Quantum bond vibrations in a C₁₅H₁₃ skeleton with one six-membered ring and one seven-membered ring

In a Su–Schrieffer–Heeger model without Coulomb terms, 15 π electrons in all, each of spin ½, move on 15 carbon atoms, bonded along 1–2–3–4–5–6–7–8–9–10–11–5, 3–15–14–13–12–4. The one-electron matrix h has −t on each of the 16 bonds, and each t is the coordinate of its own untruncated oscillator, with the potential (t − 1)²/κ and the quantum ω. In units of an unstrained bond's hopping, κ = 0.5 and ω = 0.05. Enclose the ground energy E, counted from the free oscillators' zero-point energy.

Bounds are rounded outwards (lower ones down, upper ones up), and both terms of a bond's energy are rounded so as to lower it. The tables' gaps come from the printed numbers.

At t = 1, det(x + h) = (x² − 2)(x³ + x² − 2x − 1)(x¹⁰ − x⁹ − 11x⁸ + 10x⁷ + 39x⁶ − 30x⁵ − 52x⁴ + 29x³ + 26x² − 8x − 4). The occupied Hückel levels are −2.336, −1.956, −1.436, −1.414, −1.247, −0.887, −0.641, 0.332, the last singly, which before rounding give −19.501. A Lewis structure that doubles 2–3, 4–5, 6–7, 8–9, 10–11, 12–13, 14–15, at t = 1.5, gives E ≤ −7·2.5 = −17.5.

At any geometry the electrons' energy is at least −tr|X|, with X = h − μ, and tr|X| ≤ tr(A + XA⁻¹X)/2 for every matrix A > 0. That is quadratic in the t's, so H lies above a set of softened harmonic oscillators. For μ = 0 and a diagonal A, each atom adds −A/2. A bond gains −ct², with c the mean of 1/A on its two atoms, and its ground energy is −c/(1 − κc) + (ω/2)(√(1 − κc) − 1).
A = 2, as in McClelland's bound, gives E ≥ −15·1 − 16(0.6667 + 0.0034) = −25.7216. Better, take A = 1.4 on the one atom with one bond, 1.9 on the eleven atoms with two bonds and 2.3 on the three atoms with three bonds:
one bond of type 1–2: c = 165/266, 1 − κc = 367/532, energy −0.8992 − 0.0043
eight bonds of type 2–2: c = 10/19, 1 − κc = 14/19, energy −0.7143 − 0.0036
five bonds of type 2–3: c = 210/437, 1 − κc = 332/437, energy −0.6326 − 0.0033
two bonds of type 3–3: c = 10/23, 1 − κc = 18/23, energy −0.5556 − 0.0029
So E ≥ −(1·1.4 + 11·1.9 + 3·2.3)/2 − 1·0.9035 − 8·0.7179 − 5·0.6359 − 2·0.5585 = −25.5432.

From above, relaxing the bonds to t = 1 + κp, with p the bond order, moves the levels to −2.99, −2.56, −1.88, −1.85, −1.65, −1.19, −0.92, 0.37, at an elastic cost of 3.118. From the unrounded levels, that determinant gives E ≤ −22.599, and mixing in states with one phonon and one electron–hole pair gives E ≤ −22.623 (20 ms). The tables give upper minus lower bound relative to the upper bound's gain over Hückel, here 3.122. The choice A = |X|, with μ at the Fermi level, makes the inequality exact at one geometry, but here μ lies on the half-filled level, so |X| is singular. The first two rows are worked above, and the last bound is a separate certificate with a full matrix A.
A | E ≥ | gap
a number | −25.7216 | 99%
by number of bonds | −25.5432 | 94%
optimized (40 ms) | −22.846 | 7.1%

The optimized A leaves frequencies of 0.16, 0.20, 0.49, 0.55, 0.58, 0.67, 0.69, 0.72, 0.76, 0.78, 0.78, 0.81, 0.84, 0.85, 0.86, 0.87 times ω. Against the determinant it loses 0.247, 45% of that in the potential's minimum and 55% in zero-point energy, while the phonon admixture gains 0.024. Uncertified:
bonds | relaxed t | mean t in the lower bound
1–2 | 1.45 | 1.46
2–3 | 1.20 | 1.19
3–4 | 1.27 | 1.27
3–15, 13–14 | 1.31 | 1.31
4–5 | 1.24 | 1.22
4–12 | 1.29 | 1.29
5–6, 5–11 | 1.25 | 1.26
6–7, 10–11 | 1.38 | 1.35
7–8, 9–10 | 1.24 | 1.27
8–9 | 1.39 | 1.35
12–13 | 1.35 | 1.35
14–15 | 1.34 | 1.34

one change | range of relaxed t | E ≥, optimized A | E ≤ | gap
ω = 0.03 | as above | −22.791 | −22.613 | 5.7%
ω = 0.3 | as above | −23.390 | −22.718 | 21%
ω = 0.5 | as above | −23.745 | −22.778 | 30%
ω = 1 | as above | −24.527 | −22.894 | 48%
κ = 0.1 | 1.04 to 1.09 | −20.197 | −20.123 | 12%
κ = 0.2 | 1.08 to 1.18 | −20.863 | −20.747 | 9.3%
κ = 0.3 | 1.12 to 1.27 | −21.524 | −21.371 | 8.2%
κ = 1.2 | 1.40 to 2.13 | −27.535 | −27.039 | 6.6%
κ = 1.5 | 1.46 to 2.42 | −29.572 | −28.948 | 6.6%